An acceptor in a spherical valence band under uniaxial strain

The Luttinger parameters are γ₁ = 1 and γ₂ = γ₃ = 0.25. With spin-3/2 matrices J, in effective atomic units, H = 0.8125p² − 0.25(p·J)² + 0.05J_z² − 1/r. Enclose E, the lowest level with F_z = L_z + J_z = 3/2 and odd parity, in the 3D continuum.

Bounds are rounded outwards (lower ones down, upper ones up). Gaps and percentages come from the printed numbers.

The bands' inverse masses are 0.5 and 1.5. At p = 0 the states J_z = 3/2, 1/2, −1/2, −3/2 have energies 0.1125, 0.0125, 0.0125 and 0.1125, so the lowest edge is E₀ = 0.0125. The kinetic energy is ½p·Gp for a 12×12 matrix G, whose symmetric choice has eigenvalues 0 (×4), 1.25 (×6) and 2.25 (×2). The momenta commute, so ½iε_abc J_c can be added to G_ab for free, which makes them 0.5 (×10) and 3.5 (×2).

The kinetic energy is at least 0.25p², and the sector's lowest Coulomb level has n = 2, so E ≥ −1/(2·0.5·2²) + 0.0125 ≥ −0.2375. From above, the trial function r e^(−λr) with nℓ, m, spin = 2p, 1, 1/2 has ⟨H⟩ = 0.45λ² − 0.5λ + 0.0125, and λ = 0.56 gives E ≤ −0.1263.

To prove E ≥ ε, show that H − ε has no negative eigenvalue. For a share t of the kinetic energy, write H − ε = [t(p² + λ²)/2 − 1/r] + W. The bracket is diagonal in the Sturmians, which are Coulomb functions with the common exponent λ and ⟨1/r⟩ = 1. Its entries are tλn − 1, with n = radial nodes + ℓ + 1, so only the first few are negative. W is a sum of squares ‖Xψ‖². Projecting each Xψ on a few Sturmians can only lower it, and leaves a finite matrix (Bazley–Fox).

Now every square is projected on n ≤ N + 1 and ℓ ≤ max ℓ + 1. The upper bound is Rayleigh–Ritz's on n ≤ N, with its own λ, and both are checked in interval arithmetic.
N | max ℓ | functions | λ | t | lower | upper | gap/binding | seconds, given λ
2 | 1 | 2 | 0.9 | 0.49 | −0.1892 | −0.151 | 0.20 | 0.08
3 | 2 | 4 | 0.85 | 0.498 | −0.1830 | −0.155 | 0.14 | 0.1
4 | 3 | 10 | 0.85 | 0.498 | −0.18191 | −0.1803 | 0.0083 | 0.2
6 | 5 | 26 | 0.85 | 0.498 | −0.181540 | −0.18133 | 0.0011 | 0.2
8 | 6 | 46 | 0.85 | 0.498 | −0.181474 | −0.181425 | 2.5e-4 | 0.2
11 | 7 | 92 | 0.85 | 0.498 | −0.1814501 | −0.1814388 | 5.8e-5 | 0.1
15 | 8 | 148 | 0.85 | 0.498 | −0.1814438 | −0.18144124 | 1.3e-5 | 0.3
21 | 9 | 280 | 0.85 | 0.498 | −0.18144202 | −0.18144149 | 2.7e-6 | 0.5
29 | 11 | 496 | 0.85 | 0.498 | −0.18144163 | −0.18144151 | 6.2e-7 | 2
The binding energy obeys 0.19394151 ≤ E₀ − E ≤ 0.19394163, and relative gaps use its lower end. The earlier lower bound falls short of the best upper one by 29% (heaviest mass).

At N = 15 and ε = −0.1814438, W = ½p·(G − 0.498)p + diag(0.1140413, 0.0140413, 0.0140413, 0.1140413).

Keeping only the lowest angular momenta, at N = 15 and the same λ, with t searched afresh:
max ℓ | its weight in ψ at N = 29 (uncertified) | lower | upper
1 | 0.9548 | −0.1888 | −0.156
3 | 0.0451 | −0.1814477 | −0.181428
5 | 3.0e-5 | −0.1814438 | −0.18144123

The best Ritz function's moments (uncertified), with the first trial's in brackets, are ⟨1/r⟩ ≈ 0.435 (0.280), ⟨r⟩ ≈ 2.94 (4.46), ⟨p²⟩ ≈ 0.805 (0.314), ⟨J_z⟩ ≈ 0.620 (0.500) and ⟨J_z²⟩ ≈ 0.720 (0.250).

Varying the coefficient of J_z²:
coefficient of J_z² | E₀ | binding at least | at most
0 | 0 | 0.23403 | 0.23404
0.025 | 0.00625 | 0.20926 | 0.20927
0.05 | 0.0125 | 0.19394 | 0.19395
0.1 | 0.025 | 0.17830 | 0.17832
0.2 | 0.05 | 0.16559 | 0.16560

The sector's lowest level of H + gJ_z² is concave in g, and its slope is the mean ⟨J_z²⟩. So the chords between lower bounds at ±g and E ≤ −0.18144151 enclose that mean.
g | lower at g | lower at −g | mean ≥ | ≤
0.01 | −0.17466434 | −0.18914991 | 0.677 | 0.771
0.002 | −0.18001919 | −0.18290120 | 0.711 | 0.730
0.0002 | −0.18129777 | −0.18158589 | 0.7187 | 0.7219